Ising model on the Shastry–Sutherland lattice: how to share the energy among clusters

The infinite Shastry–Sutherland lattice has sites (1,−2), (−2,−1), (2,1), (−1,2), repeated with periods (6,0) and (0,6), with metric R² = x² + y². Each site has a spin σ = ±1, and H = Σ J σᵢσⱼ − Σ h σᵢ, counting each pair once, with couplings labelled by symmetry class.

class | R² | example | pairs per site
1 | 8 | (4,−1) to (2,1) | 1/2
2 | 10 | (2,1) to (−1,2) | 2
3 | 20 | (−2,−1) to (2,1) | 1
4 | 32 | (1,−2) to (5,2) | 1/2

Bound the ground-state energy per site, E₀, for (J₁, J₂, J₃, J₄, h) = (10, 4, −5, −1, 18), (10, 4, −4, 1, 10) and (5, 4, −1, 3, 8).

With spatial averages M = ⟨σ⟩ and C = ⟨σᵢσⱼ⟩, the energy per site is E = (1/2)J₁C₁ + 2J₂C₂ + J₃C₃ + (1/2)J₄C₄ − hM. If a cluster's energy ε averages to E over its symmetry images, then E₀ ≥ min ε. Equal shares divide each coefficient by the number of such terms in the cluster. Optimized shares, from a linear program, move weight between terms that are congruent under the lattice's symmetries. Consistent marginals also allow differences of congruent products that are not in H, which average to zero too. Every bound is checked exactly on all states. The clusters need not be nested, and a site's letter also stands for its value.

sites | cluster | terms in M, C₁, C₂, C₃, C₄ | states up to symmetry
5 | a (1,−2), b (2,1), c (−1,2), d (5,2), e (1,4) | 5, 1, 4, 2, 1 | 20
8 | a (2,−5), b (1,−2), c (−2,−1), d (4,−1), e (2,1), f (8,1), g (5,2), k (4,5) | 8, 1, 8, 4, 3 | 84
10 | a (2,−5), b (−1,−4), c (1,−2), d (−2,−1), e (4,−1), f (2,1), g (8,1), k (5,2), l (7,4), m (4,5) | 10, 3, 12, 4, 3 | 312
12 | a (2,−5), b (−1,−4), c (−5,−2), d (1,−2), e (−2,−1), f (4,−1), g (−4,1), k (2,1), l (−1,2), m (5,2), o (1,4), p (−2,5) | 12, 4, 16, 6, 4 | 1044

The 5-site cluster can be checked by hand. The table below lists its states up to symmetry, with their sums of the terms in M, C₁, C₂, C₃, C₄, and their energies.
For (10, 4, −5, −1, 18), equal shares for (M, C₁, C₂, C₃, C₄) are (−18/5, 5, 2, −5/2, −1/2), which gives ε₁ ≥ −193/10. Adding (31/30)(c + e) − (31/15)b, which averages to 0, gives ε₁′ ≥ −91/6.
For (10, 4, −4, 1, 10), equal shares are (−2, 5, 2, −2, 1/2), which gives ε₂ ≥ −25/2. Adding (1/6)(c + e) − (1/3)b, which averages to 0, gives ε₂′ ≥ −71/6.
For (5, 4, −1, 3, 8), equal shares are (−8/5, 5/2, 2, −1/2, 3/2), which gives ε₃ ≥ −49/5. Adding (8/15)(c + e) − (16/15)b, which averages to 0, gives ε₃′ ≥ −23/3.

abcde | sums of its terms | 10ε₁ | 30ε₁′ | 2ε₂ | 6ε₂′ | 10ε₃ | 15ε₃′
+++++ | 5, 1, 4, 2, 1 | −105 | −315 | −1 | −3 | 30 | 45
++++− | 3, −1, 2, 0, 1 | −123 | −431 | −13 | −41 | −18 | −43
+++−+ | 3, 1, 2, 0, −1 | −13 | −39 | 5 | 15 | 2 | 3
+++−− | 1, −1, 0, 2, −1 | −131 | −455 | −23 | −71 | −66 | −115
++−+− | 1, 1, 0, −2, 1 | 59 | 53 | 15 | 41 | 34 | 19
++−−+ | 1, −1, 0, −2, −1 | −31 | −155 | −7 | −23 | −46 | −85
++−−− | −1, 1, −2, 0, −1 | 51 | 29 | 5 | 11 | −14 | −53
+−+++ | 3, 1, −4, 2, 1 | −193 | −455 | −25 | −71 | −98 | −115
+−++− | 1, −1, −2, 0, 1 | −131 | −331 | −21 | −61 | −66 | −83
+−+−+ | 1, 1, −2, 0, −1 | −21 | 61 | −3 | −5 | −46 | −37
+−+−− | −1, −1, 0, 2, −1 | −59 | −115 | −15 | −43 | −34 | −35
+−−+− | −1, 1, 0, −2, 1 | 131 | 393 | 23 | 69 | 66 | 99
+−−−+ | −1, −1, 0, −2, −1 | 41 | 185 | 1 | 5 | −14 | −5
+−−−− | −3, 1, 2, 0, −1 | 203 | 609 | 29 | 87 | 98 | 147
−++−+ | 1, 1, 0, −2, 1 | 59 | 177 | 15 | 45 | 34 | 51
−++−− | −1, −1, −2, 0, 1 | −59 | −239 | −13 | −41 | −34 | −67
−+−−− | −3, 1, −4, 2, 1 | 23 | −55 | −1 | −7 | −2 | −35
−−+−+ | −1, 1, 0, −2, 1 | 131 | 517 | 23 | 73 | 66 | 131
−−+−− | −3, −1, 2, 0, 1 | 93 | 341 | 11 | 35 | 78 | 133
−−−−− | −5, 1, 4, 2, 1 | 255 | 765 | 39 | 117 | 190 | 285

For (10, 4, −5, −1, 18), take σ = −1 only where x − y ≡ 1, 11 mod 12 (8-site cell). Its moments (M, C₁, C₂, C₃, C₄) are (1/2, 0, 0, 1, 0), so E₀ ≤ −14. The table gives a lowest state of each cluster under equal shares, and its lower bounds. Gaps, in brackets, are relative to the ordering energy (a uniformly random configuration’s energy minus this one’s), 14. Consistent marginals gain nothing over optimized shares on these clusters.

sites | lowest state | equal | optimized
5 | +−+++ | −193/10 (38%) | −91/6 (8.3%)
8 | +−++++−+ | −35/2 (25%) | −14
10 | ++−++++−++ | −619/30 (47%) | −14
12 | ++++−++−++++ | −17 (21%) | −14

So E₀ = −14. On 5 sites equal shares pick +−+++, which, averaged over the cluster's symmetries, gives ⟨b⟩ = −1 but ⟨c⟩ = 1, although these are congruent.

For (10, 4, −4, 1, 10), take σ = −1 only where 3x + y ≡ 1, 11 mod 12 (8-site cell). Its moments are (0, −1, 0, 1, −1), so E₀ ≤ −19/2. Gaps, in brackets, are relative to the ordering energy, 19/2. Consistent marginals gain nothing over optimized shares on these clusters.

sites | lowest state | equal | optimized
5 | +−+++ | −25/2 (32%) | −71/6 (25%)
8 | ++−+−++− | −35/3 (23%) | −19/2
10 | ++−++++−++ | −83/6 (46%) | −19/2
12 | +++−−++−−+++ | −77/6 (35%) | −19/2

So E₀ = −19/2.

For (5, 4, −1, 3, 8), take σ = −1 only where x ≡ 1 mod 2 (4-site cell). Its moments are (0, 1, −1, 1, 1), so E₀ ≤ −5. Gaps, in brackets, are relative to the ordering energy, 5. Consistent marginals gain nothing over optimized shares on these clusters.

sites | lowest state | equal | optimized
5 | +−+++ | −49/5 (96%) | −23/3 (53%)
8 | +−++++−+ | −9 (80%) | −5
10 | ++−++++−++ | −39/5 (56%) | −5
12 | +++−−++−−+++ | −23/3 (53%) | −5

So E₀ = −5.

The linear programs for the two largest clusters took 0.1 s on 10 sites and 0.5 s on 12 sites.